Order of two Bloch levels at Γ in a simple cubic lattice with space group Pn3̄n

A particle in the infinite continuum has H = −∇² + V, with

V = 8 C₁ − 3 C₂
C₁ = cos 2x sin y sin z + cyclic
C₂ = sin 4x sin 2y cos z − sin 4x cos y sin 2z + cyclic

Lengths are in units of a/2π and energies of (2πħ/a)²/2m, for a cube of side a. Reciprocal vectors G = (h, j, l) have integer entries, and |G|² = h² + j² + l².

At Bloch vector k = (0, 0, 0), sector A is odd under (x, y, z) → (−x, y + π, z + π), (−y, −x, z + π) and (z + π, y + π, x + π). Sector B is even under (−x, y + π, z + π), and odd under (x + π, −z, −y) and (x + π, −y, z + π). Bound their lowest levels, E_A and E_B, and Δ = E_B − E_A. “+ cyclic” adds the two images, under x → y → z → x, of all the terms before it in its sum.

Bounds are rounded outwards (lower ones down, upper ones up), and each term in a sum's upper bound is rounded up. Percentages, and bounds on Δ for this V, come from the printed numbers.

Term by term V ≥ −(8×3 + 3×6) = −42, and subdividing the cell proves V ≥ v = −24.1.

Sector A has symmetrized waves of kinetic energy 1, 3, 5, …, of which eight are needed.

function | kinetic energy t | mean square
f₁ = sin x + sin y + sin z | 1 | 3/2
f₂ = sin x sin y sin z | 3 | 1/8
f₃ = cos 2x sin y + cos 2x sin z + cyclic | 5 | 3/2
f₄ = cos 2x cos 2y sin z + cyclic | 9 | 3/8
f₅ = sin 3x sin y sin z + cyclic | 11 | 3/8
f₆ = cos 3x sin 2y cos z − cos 3x cos y sin 2z + cyclic | 14 | 3/4
f₇ = sin 4x cos 3y cos z − sin 4x cos y cos 3z + cyclic | 26 | 3/4
f₈ = cos 5x sin 2y cos z − cos 5x cos y sin 2z + cyclic | 30 | 3/4

C₁f₁ = −(3/2) f₂ + (1/2) f₃ − f₄ + (1/2) f₅
C₂f₁ = (1/2) f₆ − (1/2) f₇ − (1/2) f₈
Vf₁ = −12 f₂ + 4 f₃ − 8 f₄ + 4 f₅ − 1.5 f₆ + 1.5 f₇ + 1.5 f₈

So f₁ has energy θ = 1, and squared couplings (after normalization) w₂ = 12²/12 = 12, w₃ = 4² = 16, w₄ = 8²/4 = 16, w₅ = 4²/4 = 4, w₆ = 1.5²/2 = 1.125, w₇ = 1.5²/2 = 1.125 and w₈ = 1.5²/2 = 1.125. W = V − v is nonnegative with mean 24.1 in f₁, so Cauchy–Schwarz gives W ≥ |Wf₁⟩⟨Wf₁|/⟨f₁, Wf₁⟩ (Aronszajn). This rank-one term lifts the lowest level of −∇² + v from −23.1 to at least E, for any E between that and the next level, −21.1, at which Σ w/(t + v − E) ≤ 24.1²/(E + 23.1) − 24.1. At E = −21.15 the left side is 12/0.05 + 16/2.05 + 16/6.05 + 4/8.05 + 1.125/11.05 + 1.125/23.05 + 1.125/27.05 ≤ 240.000 + 7.805 + 2.645 + 0.497 + 0.102 + 0.049 + 0.042 = 251.140 and the right is at least 273.751, so E_A ≥ −21.15. V averages 0 in f₂, so f₁ + u f₂ has energy (1 − 2 u + 0.25 u²)/(1 + (1/12) u²), and u = 2.6 gives E_A ≤ −1.60.

Sector B starts at t = 1, 3, 5, …, of which ten are needed.

function | t | mean square
g₁ = cos x | 1 | 1/2
g₂ = cos x sin y sin z | 3 | 1/8
g₃ = sin 2x cos 2y sin z + sin 2x sin y cos 2z | 9 | 1/4
g₄ = cos 3x sin y sin z | 11 | 1/8
g₅ = sin 3x sin 2y cos z − sin 3x cos y sin 2z | 14 | 1/4
g₆ = sin x sin 4y cos z − sin x cos y sin 4z | 18 | 1/4
g₇ = sin 4y sin 2z − sin 2y sin 4z | 20 | 1/2
g₈ = cos 2x sin 4y sin 2z − cos 2x sin 2y sin 4z | 24 | 1/4
g₉ = sin 3x sin 4y cos z − sin 3x cos y sin 4z | 26 | 1/4
g₁₀ = sin 5x sin 2y cos z − sin 5x cos y sin 2z | 30 | 1/4

C₁g₁ = (1/2) g₂ + (1/2) g₃ + (1/2) g₄
C₂g₁ = (1/2) g₅ − (1/2) g₆ + (1/2) g₇ + (1/2) g₈ − (1/2) g₉ + (1/2) g₁₀
Vg₁ = 4 g₂ + 4 g₃ + 4 g₄ − 1.5 g₅ + 1.5 g₆ − 1.5 g₇ − 1.5 g₈ + 1.5 g₉ − 1.5 g₁₀

Here θ = 1, and w₂ = 4²/4 = 4, w₃ = 4²/2 = 8, w₄ = 4²/4 = 4, w₅ = 1.5²/2 = 1.125, w₆ = 1.5²/2 = 1.125, w₇ = 1.5² = 2.25, w₈ = 1.5²/2 = 1.125, w₉ = 1.5²/2 = 1.125 and w₁₀ = 1.5²/2 = 1.125. Now W has mean 24.1, and E = −21.12 lies between −23.1 and −21.1. The sum is 4/0.02 + 8/6.02 + 4/8.02 + 1.125/11.02 + 1.125/15.02 + 2.25/17.02 + 1.125/21.02 + 1.125/23.02 + 1.125/27.02 ≤ 200.000 + 1.329 + 0.499 + 0.103 + 0.075 + 0.133 + 0.054 + 0.049 + 0.042 = 202.284, against 24.1²/1.98 − 24.1 ≥ 269.238, so E_B ≥ −21.12. V averages 0 in g₂, so g₁ + u g₂ has energy (1 + 2 u + 0.75 u²)/(1 + 0.25 u²), and u = −1.2 gives E_B ≤ −0.23.

So far −19.52 ≤ Δ ≤ 20.92, which leaves the order open. Now let P project on a sector's n functions of least kinetic energy, listed above or not. Ritz's upper bound ignores the rest. Schur's lower bound keeps the couplings to them, but lowers V to −24.1 among them. Aronszajn's lowers W = V + 24.1 ≥ 0 to WP(PWP)⁻¹PW, and also bounds the second level, which Temple's inequality needs.

sector | n | Ritz (upper) | Schur | Aronszajn | Temple | (upper − best lower)/splitting | time
A | 1 | 1.00 | −21.94 | −21.15 | no bound | 277% | 4 ms
A | 3 | −5.74 | −18.15 | −16.09 | no bound | 130% | 4 ms
A | 7 | −9.12 | −13.35 | −11.99 | no bound | 36% | 4 ms
A | 17 | −10.31 | −10.74 | −10.65 | −10.87 | 4.3% | 6 ms
A | 38 | −10.5201 | −10.5260 | −10.5254 | −10.5390 | 0.066% | 10 ms
A | 84 | −10.524243 | −10.524257 | −10.524256 | −10.524323 | 0.00016% | 23 ms
B | 1 | 1.00 | −21.30 | −21.12 | no bound | 277% | 4 ms
B | 4 | −0.58 | −18.12 | −18.11 | no bound | 219% | 5 ms
B | 9 | −0.92 | −14.32 | −13.42 | no bound | 156% | 6 ms
B | 20 | −1.50 | −7.61 | −6.48 | no bound | 62% | 10 ms
B | 44 | −2.30 | −2.86 | −2.75 | −20.84 | 5.6% | 19 ms
B | 97 | −2.522 | −2.542 | −2.540 | −3.358 | 0.23% | 50 ms
B | 213 | −2.535342 | −2.535444 | −2.535438 | −2.544371 | 0.0012% | 0.2 s

Hence 7.988805 ≤ Δ ≤ 7.988914, and A is lower.

First-order perturbation theory gives Δ = 0, missing the splitting. Second order gives 1 − 12/2 − 16/4 − 16/8 − 4/10 − 1.125/13 − 1.125/25 − 1.125/29 ≈ −11.570 for A, which is provably too low, by about 13% of |Δ|. For B it gives 1 − 4/2 − 8/8 − 4/10 − 1.125/13 − 1.125/17 − 2.25/19 − 1.125/23 − 1.125/25 − 1.125/29 ≈ −2.804, which is provably too low, by about 3.4% of |Δ|.

With λV in place of V, the two unrounded second-order sums predict Δ ≈ 8.766 λ².

λ | predicted | certified Δ
−1 | 8.77 | [0.607, 0.608]
0.25 | 0.548 | [0.823, 0.824]
0.5 | 2.19 | [3.05, 3.06]
1 | 8.77 | [7.98, 7.99]
2 | 35.1 | [12.1, 12.2]
4 | 140 | [17.6, 18.2]